Lowest level of a polyomino of 13 squares with free and hard walls

· A B · ·
· C D E ·
F G H I J
K L M · ·

In the union of these 13 unit squares, a particle has the energy ∫|∇ψ|² + ∮αψ², so that ∂ψ/∂n + αψ = 0 on the boundary. Here α = ∞ (hard, ψ = 0) along the top of F, the top of AB and the right of E; and α = 0 (free, or Neumann) on every other wall. Bound the lowest eigenvalue λ, in the continuum. How does λ respond to a change of one wall?

Bounds are rounded outwards (lower ones down, upper ones up). Gaps come from the printed bounds.

Along a straight run of squares, the energy per unit probability is at least the lowest level of an interval with the same length and end coefficients.

direction | runs | length | α at the ends | level ≥
along x | AB | 2 | 0, 0 | 0
along x | CDE | 3 | 0, ∞ | 0.274
along x | FGHIJ | 5 | 0, 0 | 0
along x | KLM | 3 | 0, 0 | 0
along y | ACGL, BDHM | 4 | 0, ∞ | 0.154
along y | EI | 2 | 0, 0 | 0
along y | FK | 2 | 0, ∞ | 0.616
along y | J | 1 | 0, 0 | 0

No square's two runs are cheaper than I's, so slicing gives only λ ≥ 0.

From above, try a piecewise bilinear ψ with these corner values:

 ·  0  0  0  ·  ·
 ·  4  4  4  0  ·
 0  0  9  8  0  5
13 14 15 13  6  4
18 18 19 19  ·  ·

Summed over A to M, ∫|∇ψ|² = (96 + 96 + 204 + 124 + 256 + 1096 + 814 + 196 + 520 + 100 + 124 + 102 + 160)/6 = 648 and ∫ψ² = (192 + 192 + 732 + 1468 + 448 + 2188 + 3640 + 4654 + 1900 + 544 + 8992 + 9852 + 9880)/36 = 7447/6. So λ ≤ 3888/7447 ≤ 0.5221.

Hersch's method gives each shared edge its own number p, and adds p∫ψ² over that edge to the energy on one side and −p∫ψ² on the other, which changes nothing in total. Each square then separates into intervals with these Robin coefficients at their ends (α at walls), and λ is at least the lowest square's level. The table gives each interval's two coefficients and its ground state, with rounded constants and coordinates measured within the square, and adds up the exact levels, each rounded down.

square | x ends: ground state | y ends: ground state | level ≥
A | (0, 0.01): cos(0.0998x) | (−0.89, ∞): sin(0.568(1−y)) | 0.009 + 0.322 = 0.331
B | (−0.01, 0): cosh(0.100(1−x)) | (−0.89, ∞): sin(0.568(1−y)) | −0.011 + 0.322 = 0.311
C | (0, −0.07): cosh(0.268x) | (−0.22, 0.89): cos(0.621y + 0.34) | −0.072 + 0.385 = 0.313
D | (0.07, 0.13): cos(0.443x − 0.16) | (−0.4, 0.89): sin(0.339(1−y) + 0.36) | 0.195 + 0.115 = 0.310
E | (−0.13, ∞): sin(1.48(1−x)) | (−1.21, 0): cosh(1.38(1−y)) | 2.200 − 1.892 = 0.308
F | (0, −0.73): cosh(0.973x) | (−0.54, ∞): sin(1.12(1−y)) | −0.948 + 1.259 = 0.311
G | (0.73, −0.09): cos(0.686x − 0.82) | (−0.31, 0.22): cosh(0.404(1−y) + 0.61) | 0.470 − 0.164 = 0.306
H | (0.09, 0.15): cos(0.484x − 0.18) | (−0.23, 0.4): cos(0.272y + 0.70) | 0.234 + 0.073 = 0.307
I | (−0.15, −0.35): cosh(0.730x − 0.21) | (0, 1.21): cos(0.920y) | −0.534 + 0.847 = 0.313
J | (0.35, 0): cos(0.559(1−x)) | (0, 0): 1 | 0.312
K | (0, −0.14): cosh(0.383x) | (0, 0.54): cos(0.675y) | −0.147 + 0.455 = 0.308
L | (0.14, −0.1): cos(0.160x − 0.72) | (0, 0.31): cos(0.530y) | 0.025 + 0.280 = 0.305
M | (0.1, 0): cos(0.311(1−x)) | (0, 0.23): cos(0.462y) | 0.096 + 0.213 = 0.309

Hence λ ≥ 0.305, set by L. Subdividing tightens this. Each row below uses the optimal p on its grid for the lower bound, and Rayleigh–Ritz with piecewise biquadratic functions for the upper one. Graded parts grow as 1:3:5:… from both ends.

parts per side | numbers p | functions | lower | upper | gap/upper | time
1 | 17 | 60 | 0.310 | 0.443 | 30% | 8 ms
2 equal | 86 | 226 | 0.339 | 0.427 | 21% | 30 ms
4 graded | 380 | 870 | 0.371 | 0.411 | 9.7% | 50 ms
8 graded | 1592 | 3406 | 0.387 | 0.405 | 4.4% | 0.2 s
16 graded | 6512 | 13470 | 0.3947 | 0.4016 | 1.7% | 1.0 s

With a single wall changed, the same two methods give these enclosures of λ, for seven of the twelve walls.

wall | α | lower | upper
right of E | ∞ → 0 | 0.2034 | 0.2061
top of AB | ∞ → 0 | 0.2543 | 0.2639
top of F | ∞ → 0 | 0.1719 | 0.1737
top of E | 0 → ∞ | 0.416 | 0.427
top of J | 0 → ∞ | 0.4301 | 0.4357
right of M | 0 → ∞ | 0.658 | 0.679
right of J | 0 → ∞ | 0.4262 | 0.4327